The one-dimensional soft-Coulomb model of O⁶⁺

Two electrons on a continuous line repel by w(r) = 1/√(r² + 0.25), in atomic units. A nucleus of charge 8 attracts each with v(x) = −8/√(x² + 0.25). E is the lowest singlet, and E′ the lowest triplet.

Bounds, including those on v, orbital energies and Onsager's cost, are rounded outwards (lower ones down, upper ones up). Gaps and the percentage recovered come from the printed numbers.

Cutting the line at ±4 with Neumann conditions can only lower E, and v ≥ −1.985 outside. With one or two electrons out there, their repulsion dropped and the rest bounded as below, the energy is at least −12.837 − 1.985 = −14.822 or −2 × 1.985 = −3.970. So a lower bound for |x| < 4 holds on the whole line, up to −14.822.

At the nucleus, v(0) = −16. Inside the cuts, orbitals 1 to 3 have energies of at least −12.837, −8.001, −5.339. Dropping w gives E ≥ −2 × 12.837 = −25.674.

Onsager: w is positive definite, so the two electrons with countercharge 1.7 at 0 have energy ≥ 0, self-terms included. In place of their repulsion, v becomes −6.3/√(x² + 0.25), at a cost of ½(2 + 1.7²)w(0) ≤ 4.890. The new levels inside the cuts give E ≥ −2 × 9.863 − 4.890 = −24.616, recovering 65% of w's effect (about 1.62).

A preliminary trial state gives E ≤ −24.05. Bazley's inequality w ≥ P[P(w + c)⁻¹P]⁻¹P − c holds for any projection P and shift c > 0. If P keeps the orbital products with energy under the cutoff −24.05 + c, all others stay at or above −24.05, and a finite matrix gives the bound. For the orbitals (1,1) alone, ⟨w⟩ ≈ 1.631 would become 1/0.21715 − 3 ≈ 1.605 at c = 3. The cutoff −21.05 keeps one singlet and gives −24.069. The final trial state's main configurations in the first eight orbitals have these uncertified weights.
orbitals | energy | in that matrix's lowest state | in the final trial state
(1,1) | −2 × 12.837 = −25.674 | 1.0000 | 0.9987
(1,3) | −12.837 − 5.339 = −18.176 | left out | 0.0007
(2,2) | −2 × 8.001 = −16.002 | left out | 0.0004
all others | – | under 0.0005 | 0.0002

Rayleigh–Ritz with walls at ±4 gives upper bounds, and gaps are relative to w's effect, 1.62.
c | cutoff | Neumann states | lower | upper | gap | time
3 | −21.05 | 1 | −24.069 | −24.042 | 1.7% | 30 ms
7 | −17.05 | 3 | −24.0565 | −24.0475 | 0.56% | 30 ms
15 | −9.05 | 19 | −24.0541 | −24.0530 | 0.068% | 40 ms
30 | 5.95 | 98 | −24.053845 | −24.053752 | 0.0057% | 50 ms
Neumann cuts at ±1 give −24.302 inside and −20.100 outside, and walls there give −23.814. Neumann cuts at ±2 give −24.055 inside and −16.718 outside, and walls there give −24.053. Altogether −24.053845 ≤ E ≤ −24.053752.

The same method encloses the other state.
state | bound without w (inside the cuts) | main orbitals and weight | lower | upper | minus E
lowest triplet | −20.838 | (1,2), over 99% | −19.709943 | −19.709874 | [4.343809, 4.343971]

Heavier nuclei give:
nuclear charge | E | E′ − E
9 | [−27.57338, −27.57328] | [4.78937, 4.78956]
10 | [−31.11890, −31.11878] | [5.21408, 5.21431]
12 | [−38.27336, −38.27322] | [6.01120, 6.01148]